Weighted Anderson clusters for the spin-3/2 Heisenberg bond-alternating chain

Each cell n ∈ ℤ has spins aₙ and bₙ of length 3/2 (ħ = 1), and

H = Σₙ [aₙ·bₙ + 2 bₙ·aₙ₊₁].

Bound the ground-state energy per cell, e, by sharing each coupling among its copies in a finite cluster, equally and then optimally.

Gaps and percentage ranges come from the printed, rounded bounds, and the ranges are rounded outwards (lower ends down, upper ends up).

If the translates of K add up to H, then e is at least K's lowest level. All bounds are verified and rounded outwards. On the consecutive sites a₁, b₁, a₂, equal shares give

K = a₁·b₁ + 2 b₁·a₂.

For total spin 3/2, with a₁ + b₁ of length 0, 1, 2 or 3, the matrix is [[−15/4, 5√3/2, 0, 0], [5√3/2, −15/4, 4√15/5, 0], [0, 4√15/5, −15/4, 3√35/10], [0, 0, 3√35/10, −15/4]]. The sectors of K begin at −(21 + 4√3)/4 ≈ −6.982 for total spin ½ (2 multiplets), −9.1812 for 3/2 (4), −5.609 for 5/2 (3), (9 − 6√3)/4 ≈ −0.348 for 7/2 (2) and 6.75 for 9/2 (1). So e ≥ −9.182.

On the consecutive sites a₁, b₁, a₂, b₂, a₃ (written a₁…a₃), equal shares give

K = (1/2) (a₁·b₁ + a₂·b₂) + b₁·a₂ + b₂·a₃.

The lowest sectors of K begin at −8.340 for total spin ½ (20 multiplets), −8.9953 for 3/2 (34), −7.756 for 5/2 (36) and −6.024 for 7/2 (30). So e ≥ −8.996.

The lowest multiplet has ⟨a₁·b₁⟩ = −2.70 and ⟨a₂·b₂⟩ = −2.15; ⟨b₁·a₂⟩ = −3.15 and ⟨b₂·a₃⟩ = −3.42. To first order, moving part of a positive coupling to a copy with a higher mean raises the level. Optimizing and rounding gives

K = 0.4 a₁·b₁ + 0.6 a₂·b₂ + 1.4 b₁·a₂ + 0.6 b₂·a₃.

The lowest sectors of K begin at −8.448 for total spin ½, −8.910 for 3/2, −8.001 for 5/2 and −6.670 for 7/2. So e ≥ −8.910. This cluster's −8.909 in the table below uses the shares before rounding.

Matrix-product states of bond dimension χ give e ≤ −8.256 (χ = 2), −8.637 (χ = 4), −8.715 (χ = 8), −8.725 (χ = 16) and −8.727 (χ = 32 to 48). For 6 of the 10 clusters tried, picked by their results, the table has the lower bound with equal shares, that level's total spin, and the bound with optimized shares. A gap is the distance to −8.727 as a fraction of |e| ≈ 8.727.

cluster | spins | states | equal shares | total spin | gap | optimized | gap | time
a₁b₁a₂ | 3 | 64 | −9.182 | 3/2 | 5.2% | −9.182 | 5.2% | 0.01 s
a₁…b₂ | 4 | 256 | −9.182 | 0 | 5.2% | −9.182 | 5.2% | 0.01 s
a₁…a₃ | 5 | 1024 | −8.996 | 3/2 | 3.1% | −8.909 | 2.1% | 0.07 s
a₁…b₃ | 6 | 4096 | −8.979 | 0 | 2.9% | −8.908 | 2.1% | 0.2 s
b₁…a₄ | 6 | 4096 | −8.990 | 0 | 3.0% | −8.909 | 2.1% | 0.2 s
a₁…a₄ | 7 | 16384 | −8.915 | 3/2 | 2.2% | −8.822 | 1.1% | 0.5 s

So −8.822 ≤ e ≤ −8.727. The lower bound comes from the row a₁…a₄, whose shares are listed below. Optimized, a₁…a₃ already beats the −8.915 of seven spins with equal shares. On a₁…b₃ optimizing gains 0.071. With the rest kept equal, reweighting aₙ·bₙ alone recovers over 99.9% of the unrounded gain; bₙ·aₙ₊₁ alone, under 0.1%.

On a₁…a₄, the rounded shares below, listed from left to right, prove e ≥ −8.822. At the optimum, some state of the lowest level gives all copies of a term one mean. The means are uncertified.

term | copies' means at equal shares | new shares | common mean at the optimum | trial state
aₙ·bₙ | −2.73, −2.28, −2.10 | 0.16, 0.5, 0.34 | −2.331 | −2.290
bₙ·aₙ₊₁ | −3.13, −3.24, −3.45 | 0.74, 1, 0.26 | −3.245 | −3.219

The classical energy is −6.75, so fluctuations deepen it by 29.2 to 30.7%. Linear spin-wave theory gives −8.5491, above [−8.822, −8.727].

With coupling J on bₙ·aₙ₊₁, the cluster a₁…a₃ has these rounded best shares. The upper bounds use χ ≤ 16.

J | equal-share bound | shares of aₙ·bₙ | bₙ·aₙ₊₁ | e ≥ | e ≤
0.5 | −4.498 | 0.3, 0.7 | 0.3, 0.2 | −4.455 | −4.362
1 | −5.860 | 1/3, 2/3 | 2/3, 1/3 | −5.798 | −5.654
3 | −12.373 | 0.4, 0.6 | 2.2, 0.8 | −12.266 | −12.072
4 | −15.881 | 0.4, 0.6 | 3, 1 | −15.762 | −15.612